Is Seidl's plan optimal for three particles with a Gaussian repulsion?

On a continuous line, the unit cells from x = 0 to 7 have constant densities ρ = A 0.9, B 0.9, C 0.5, D 0.3, E 0.2, F 0.1, G 0.1. Pairs at distance d repel with w = exp(−d²/2.25). V is the least mean repulsion of any plan, a joint distribution of the 3 positions with density ρ.

Bounds on V are rounded outwards (lower ones down, upper ones up), and percentages come from the printed numbers. Numbers after “at least” are rounded down, and those after “within” up, as is the constant κ.

With ∫xρ = 6.2 and ∫x²ρ = 20.60, the mean d² of a pair is at most (20.60 − 38.44/3) ≈ 7.79, which would need a fixed centre of mass. As w is falling and convex in d², V ≥ 0.094.

The running totals of ρ are 0.9, 1.8, 2.3, 2.6, 2.8, 2.9, 3. Seidl's plan puts particles where they reach t, t + 1 and t + 2, for t uniform in (0, 1), moving linearly through
t | positions | repulsion, at the unrounded positions
0 | 0, 1.11, 2.4 | 1.133
0.3 | 0.33, 1.44, 3 | 0.961
0.6 | 0.67, 1.78, 4 | 0.696
0.8 | 0.89, 2, 5 | 0.597
0.9 | 1, 2.2, 6 | 0.529
1 | 1.11, 2.4, 7 | 0.478
Integrating over t gives V ≤ 0.789362. The plan would be optimal if w were convex in d, but w is concave below d ≈ 1.06. The tangent at d = 1.69 stays under w down to 0, and using it on that stretch makes w convex and gives V ≥ 0.735372. The two differ because neighbours come within 1.12.

A plan on cell centres becomes a continuous one, with the same distances, when all particles slide together across their cells. This one gives V ≤ 0.890:
probability | cells | d | repulsion, rounded
0.3 | ABC | 1, 2, 1 | 0.6412 + 0.1690 + 0.6412 = 1.4514
0.3 | ABD | 1, 3, 2 | 0.6412 + 0.0183 + 0.1690 = 0.8285
0.1 | ABE | 1, 4, 3 | 0.6412 + 0.0008 + 0.0183 = 0.6603
0.1 | ACF | 2, 5, 3 | 0.1690 + 1×10⁻⁵ + 0.0183 ≈ 0.1873
0.1 | ACG | 2, 6, 4 | 0.1690 + 1×10⁻⁷ + 0.0008 ≈ 0.1698
0.1 | BBE | 0, 3, 3 | 1.0000 + 0.0183 + 0.0183 = 1.0366

For a lower bound, take any plan and round each coordinate up or down at random, independently and without bias, to a mesh of spacing h. That adds a variance of h²/6 on average, so if w″ ≤ κ the repulsion rises by at most κh²/6 for each pair, or κh²/2 in all. Here w″ peaks at d² = 3.375, and κ = 0.397 suffices. Whatever the plan, each cell's weight goes equally to its ends, giving node occupations m. So for any potential u on the nodes, the rounded plan costs at least the mesh bound, Σmu + min(repulsion − Σu), minimized over all their configurations. For h = 1, with an optimal u rounded:
x = 0, 1, 2, 3, 4, 5, 6, 7: m = 0.45, 0.9, 0.7, 0.4, 0.25, 0.15, 0.1, 0.05; u = 0.697, 1.186, 1.186, 0.677, 0.187, 0.019, 0.001, 0
Rounded down, Σmu is 2.5317 and the minimum is −1.7315, with particles at 0, 1 and 3.

Finer meshes, with upper bounds from sliding plans across cells of side h (the best of which stands for V in gap/V), give
h | nodes | mesh bound | κh²/2, rounded up | V ≥ | V ≤ | gap/V | time
1 | 8 | 0.800 | 0.199 | 0.601 | 0.890 | 37% | 0.01 s
1/2 | 15 | 0.790 | 0.050 | 0.740 | 0.817 | 9.8% | 0.01 s
1/4 | 29 | 0.7862 | 0.0125 | 0.7737 | 0.7967 | 2.9% | 0.02 s
1/8 | 57 | 0.7879 | 0.0032 | 0.7847 | 0.7903 | 0.71% | 0.05 s
1/16 | 113 | 0.78823 | 0.00078 | 0.78745 | 0.78872 | 0.16% | 0.2 s
1/32 | 225 | 0.788286 | 0.000194 | 0.788092 | 0.788367 | 0.035% | 2 s

In the finest mesh plan, particles can coincide, and the centre of mass has variance 0.38, against 0.40 in Seidl's. A particle's mean distance to its nearest neighbour, by its cell, is (uncertified)
cell | A | B | C | D | E | F | G
Seidl's plan | 1.12 | 1.13 | 1.33 | 1.89 | 2.61 | 3.40 | 4.20
mesh plan | 1.17 | 1.06 | 1.32 | 1.94 | 2.61 | 3.40 | 4.20

The best of these bounds are 0.788092 ≤ V ≤ 0.788367, so Seidl's plan is too high by at least 0.12%. Changing the range in w = exp(−d²/s), and taking the better of the mesh h = 1/16 and the bounds from Seidl's plan:
s | V ≥ | V ≤ | Seidl's plan | which is
0.25 | 0.006564 | 0.006565 | 0.006565 | optimal, as the tangent at d = 0.57 leaves w unchanged at all its distances
1 | 0.33205 | 0.33219 | 0.33219 | within 0.043%, but not proved optimal
6.25 | 1.4808 | 1.4816 | 1.4988 | too high by at least 1.1%
20.25 | 2.2324 | 2.2328 | 2.2739 | too high by at least 1.8%